Sum-rule bounds on the polarizability of OCSe

OCSe is linear, in the order O–C–Se along z. It has O–C = 1.16 Å and C–Se = 1.72 Å. Ĥ is the Coulomb Hamiltonian of 6 electrons (42 more are frozen) in 6 orbitals: 12σ² 5π⁴ of Hartree–Fock (RHF) in aug-cc-pVDZ, and the 3 virtual combinations spanning their coupled response to an electric field along x. Its rounded integrals define a finite-basis problem, not the continuum one. Energies are in Eh, with totals counted from E(RHF) = −2512.571 Eh. The Fock levels are 12σ −0.614 (69% on Se), 5π −0.388 (83% on Se), v₁ 0.158, v₂ 0.188 and v₃ 0.311. Percentages are uncertified weights of orbitals on atoms and, below, of vectors in excitations i → a of the RHF determinant (only the largest are listed).

ψ is the lowest of 52 ¹A₁ states (in C₂v). An excited state n, at ω above it, has strength s = |⟨n|X|ψ⟩|², where X sums the electrons' coordinates. Bound α_xx = 2Σs/ω in atomic units, from the sums m_k = Σsωᵏ, which are expectation values in ψ, and a sharp floor under ω. Bounds are rounded outwards. Widths are taken from the printed bounds; other table entries, intermediate steps and diagnostics use unrounded values.

X takes ψ into 43 excited ¹B₁ states, as 53% 5π → v₂, 28% 5π → v₃ and 17% 12σ → v₁. The lowest (93% 5π → v₂) has ω ≥ Δ = 0.367. Both ψ and Δ come from an untimed diagonalization, and are then verified. The sums are m₀ = 5.73985, m₁ = 2.75010, m₂ = 1.35389 and m₃ = 0.683252. Putting every ω at Δ gives Unsöld's α_xx ≤ 2m₀/Δ = 11.480/0.367 ≈ 31.3. The mean is a₁ = m₁/m₀ = 0.47912, so by convexity α_xx ≥ 11.480/0.47912 > 23.95. With the variance b₁² = m₂/m₀ − a₁² ≈ 0.00631, the worst case is a 2×2 matrix with elements a₁, b₁ and a* that has one level at Δ. That needs a* = 0.367 + 0.00631/(0.47912 − 0.367) ≈ 0.4233, so α_xx ≤ 11.480/(0.47912 − 0.00631/0.4233) ≈ 24.8. From m₃ the true element is a₂ ≈ 0.4747, and 11.480/(0.47912 − 0.00631/0.4747) > 24.643 is a lower bound again. In general the sums through m_2k fix k Lanczos steps, and α_xx = 2m₀/(a₁ − b₁²/(a₂ − b₂²/…)). As the derivatives of 1/ω alternate in sign, this is too low when cut off after a_k (Gauss), and too high when closed by the a* that puts a pole at Δ (Radau):
k | a_k | b_k | a* | α_xx ≥ | ≤ | width/middle
1 | 0.4791 | 0.07947 | 0.4233 | 23.95 | 24.73 | 3.2%
2 | 0.4747 | 0.1892 | 1.063 | 24.643 | 24.698 | 0.22%
3 | 1.370 | 0.3513 | 0.7687 | 24.6849 | 24.6908 | 0.024%

The 3 steps take 0.3 ms. At k = 2, Gauss puts the rounded strengths 2.790 at 0.397 and 2.949 at 0.556, and Radau 1.829 at 0.367, 3.903 at 0.530 and 0.007 at 1.120. The uncertified spectrum's main lines are 1.74 at 0.368 (93% 5π → v₂), 0.862 at 0.470 (75% 5π → v₃) and 3.13 at 0.542 (75% 12σ → v₁). Radau's pole at Δ gives 40% of its bound, and the real level 38% of α_xx. The upper side has 15% of the unrounded slack. The oscillator strengths sum to 2m₁ = 5.50, against 6 active electrons.

For comparison, coupled Hartree–Fock with all electrons and all of aug-cc-pVDZ gives α_xx = 30.3 (uncertified). At a frequency ν < 0.367, 2/ω becomes 1/(ω − ν) + 1/(ω + ν). At k = 3, the ν² coefficient of α_xx lies in [125.43, 125.93], and α_xx(ν) in:
ν | k = 1 | k = 2 | k = 3
0.11 | [25.2, 26.4] | [26.24, 26.35] | [26.316, 26.331]
0.22 | [30.3, 33.5] | [32.81, 33.35] | [33.18, 33.29]
0.33 | [45.5, 77.7] | [61.5, 76.1] | [69.6, 75.2]

Changing C–Se from 1.72 Å, with new orbitals:
C–Se | Δ | m₀ | a₁ | b₁ | α_xx at k = 1 | at k = 3
1.50 Å | 0.397 | 5.227 | 0.5047 | 0.0726 | [20.71, 21.22] | [21.1639, 21.1695]
2.00 Å | 0.343 | 6.127 | 0.4554 | 0.0829 | [26.9, 28.0] | [27.8989, 27.9062]
2.30 Å | 0.325 | 6.198 | 0.4361 | 0.0818 | [28.4, 29.7] | [29.5666, 29.5720]
2.80 Å | 0.265 | 5.617 | 0.4013 | 0.0995 | [27.9, 30.2] | [30.1624, 30.1672]

So α_xx rises at each step from 1.50 Å to 2.80 Å.